The quantum defect of the 1s np series around a charge 6 with an inner muon

In atomic units and in the continuum, with a fixed centre, H = p₁²/414 + p₂²/2 − 6/r₁ − 6/r₂ + 1/r₁₂. Write its levels with L = 1 and odd parity as −3726 + εₙ, for n = 2, 3, …, and bound εₙ.

Final and intermediate bounds are rounded outwards (lower ones down, upper ones up), with their coefficients rounded in the safe direction. Gaps come from the printed bounds.

1. Projection. Let P put particle 1 in e^(−1242r), at −3726. States orthogonal to P lie above −1863/2 − 18 = −1899/2 even without repulsion. As ⟨r₁²⟩ = 1/514188 ≤ 0.00140², Pr₁₂P ≤ √(r² + 0.00140²)P, with r = r₂. By Cauchy–Schwarz 1/r₁₂ ≥ P(Pr₁₂P)⁻¹P, so the εₙ lie above the p levels of V = −6/r + 1/√(r² + 0.00140²).

2. Tangents. With y = r/0.00140, the repulsion is 0.0014f(y)/r², where f = y²/√(1 + y²). Its slope y(y² + 2)/(1 + y²)^(3/2) rises until y = √2 and then stays above 1, so f lies above its tangents of slope at most 1, whose coefficients are rounded down here. Each gives a Coulomb potential with a 1/r² term, which is solved by lowering ℓ and n by some δ. The rows include the best of six tangents tried.
At y = 8/15, the line 0.836y − 0.196 gives V ≥ −5.164/r − 0.000275/r², δ = 1.5 − √(1.5² − 0.00055) ≤ 0.000184 and ε₂ ≥ −5.164²/(2·1.999816²) ≥ −3.333976.
At y = 3/4, the line 0.984y − 0.288 gives V ≥ −5.016/r − 0.000404/r², δ = 1.5 − √(1.5² − 0.000808) ≤ 0.000270 and ε₂ ≥ −5.016²/(2·1.99973²) ≥ −3.145882.
At y² = (√5 − 1)/2, the line y − 0.301 gives V ≥ −5/r − 0.000422/r², δ = 1.5 − √(1.5² − 0.000844) ≤ 0.000282 and ε₂ ≥ −5²/(2·1.999718²) ≥ −3.125882.

3. Trial states. The cloud of e^(−1242r) has the potential 1/r − (1242 + 1/r)e^(−2484r) < 1/r. So outer orbitals of charge 5 give εₙ ≤ −25/(2n²), by min–max. In particular ε₂ ≤ −25/8 = −3.125.

Result: −3.125882 ≤ ε₂ ≤ −3.125. Relative to the fully screened binding energy, 25/8, the gaps are 6.7% (slope 0.836), 0.67% (slope 0.984) and 0.028% (slope 1). Higher up, with the best of these lines each time:
−1.38916 ≤ −5²/(2·2.999718²) ≤ ε₃ ≤ −25/18 ≤ −1.38888
−0.78137 ≤ −5²/(2·3.999718²) ≤ ε₄ ≤ −25/32 = −0.78125
−0.347255 ≤ −5²/(2·5.999718²) ≤ ε₆ ≤ −25/72 ≤ −0.347222
−0.03125089 ≤ −5²/(2·19.999718²) ≤ ε₂₀ ≤ −1/32 = −0.03125
Every member's quantum defect lies between 0 and 0.000282.

Second case. With a fixed centre, H = p₁²/414 + p₂²/2 − 8/r₁ − 8/r₂ + 1/r₁₂. Write its levels with L = 1 and odd parity as −6624 + εₙ, for n = 2, 3, …, and bound εₙ.

1. Projection. Let P put particle 1 in e^(−1656r), at −6624. States orthogonal to P lie above −1656 − 32 = −1688 even without repulsion. As ⟨r₁²⟩ = 1/914112 ≤ 0.00105², Pr₁₂P ≤ √(r² + 0.00105²)P, with r = r₂. By Cauchy–Schwarz 1/r₁₂ ≥ P(Pr₁₂P)⁻¹P, so the εₙ lie above the p levels of V = −8/r + 1/√(r² + 0.00105²).

2. Tangents. With y = r/0.00105, the repulsion is 0.00105f(y)/r², where f = y²/√(1 + y²).
At y = 8/15, the line 0.836y − 0.196 gives V ≥ −7.164/r − 0.000206/r², δ = 1.5 − √(1.5² − 0.000412) ≤ 0.000138 and ε₂ ≥ −7.164²/(2·1.999862²) ≥ −6.41625.
At y = 3/4, the line 0.984y − 0.288 gives V ≥ −7.016/r − 0.000303/r², δ = 1.5 − √(1.5² − 0.000606) ≤ 0.000203 and ε₂ ≥ −7.016²/(2·1.999797²) ≥ −6.15429.
At y² = (√5 − 1)/2, the line y − 0.301 gives V ≥ −7/r − 0.000317/r², δ = 1.5 − √(1.5² − 0.000634) ≤ 0.000212 and ε₂ ≥ −7²/(2·1.999788²) ≥ −6.12630.

3. Trial states. The cloud of e^(−1656r) has the potential 1/r − (1656 + 1/r)e^(−3312r) < 1/r. So outer orbitals of charge 7 give εₙ ≤ −49/(2n²), by min–max. In particular ε₂ ≤ −49/8 = −6.125.

Result: −6.12630 ≤ ε₂ ≤ −6.125. Relative to the fully screened binding energy, 49/8, the gaps are 4.8% (slope 0.836), 0.48% (slope 0.984) and 0.021% (slope 1). Higher up, with the best of these lines each time:
−2.72261 ≤ −7²/(2·2.999788²) ≤ ε₃ ≤ −49/18 ≤ −2.72222
−1.53142 ≤ −7²/(2·3.999788²) ≤ ε₄ ≤ −49/32 = −1.53125
−0.680604 ≤ −7²/(2·5.999788²) ≤ ε₆ ≤ −49/72 ≤ −0.680555
−0.0612513 ≤ −7²/(2·19.999788²) ≤ ε₂₀ ≤ −49/800 = −0.06125
Every member's quantum defect lies between 0 and 0.000212.

Third case. With a fixed centre, H = p₁²/414 + p₂²/2 − 12/r₁ − 12/r₂ + 1/r₁₂. Write its levels with L = 1 and odd parity as −14904 + εₙ, for n = 2, 3, …, and bound εₙ.

1. Projection. Let P put particle 1 in e^(−2484r), at −14904. States orthogonal to P lie above −3726 − 72 = −3798 even without repulsion. As ⟨r₁²⟩ = 1/2056752 ≤ 0.000698², Pr₁₂P ≤ √(r² + 0.000698²)P, with r = r₂. By Cauchy–Schwarz 1/r₁₂ ≥ P(Pr₁₂P)⁻¹P, so the εₙ lie above the p levels of V = −12/r + 1/√(r² + 0.000698²).

2. Tangents. With y = r/0.000698, the repulsion is 0.000698f(y)/r², where f = y²/√(1 + y²).
At y = 8/15, the line 0.836y − 0.196 gives V ≥ −11.164/r − 0.000137/r², δ = 1.5 − √(1.5² − 0.000274) ≤ 0.0000914 and ε₂ ≥ −11.164²/(2·1.9999086²) ≥ −15.58079.
At y = 3/4, the line 0.984y − 0.288 gives V ≥ −11.016/r − 0.000202/r², δ = 1.5 − √(1.5² − 0.000404) ≤ 0.000135 and ε₂ ≥ −11.016²/(2·1.999865²) ≥ −15.17109.
At y² = (√5 − 1)/2, the line y − 0.301 gives V ≥ −11/r − 0.000211/r², δ = 1.5 − √(1.5² − 0.000422) ≤ 0.000141 and ε₂ ≥ −11²/(2·1.999859²) ≥ −15.12714.

3. Trial states. The cloud of e^(−2484r) has the potential 1/r − (2484 + 1/r)e^(−4968r) < 1/r. So outer orbitals of charge 11 give εₙ ≤ −121/(2n²), by min–max. In particular ε₂ ≤ −121/8 = −15.125.

Result: −15.12714 ≤ ε₂ ≤ −15.125. Relative to the fully screened binding energy, 121/8, the gaps are 3.0% (slope 0.836), 0.30% (slope 0.984) and 0.014% (slope 1). Higher up, with the best of these lines each time:
−6.72286 ≤ −11²/(2·2.999859²) ≤ ε₃ ≤ −121/18 ≤ −6.72222
−3.78152 ≤ −11²/(2·3.999859²) ≤ ε₄ ≤ −121/32 = −3.78125
−1.680635 ≤ −11²/(2·5.999859²) ≤ ε₆ ≤ −121/72 ≤ −1.680555
−0.1512522 ≤ −11²/(2·19.999859²) ≤ ε₂₀ ≤ −121/800 = −0.15125
Every member's quantum defect lies between 0 and 0.000141.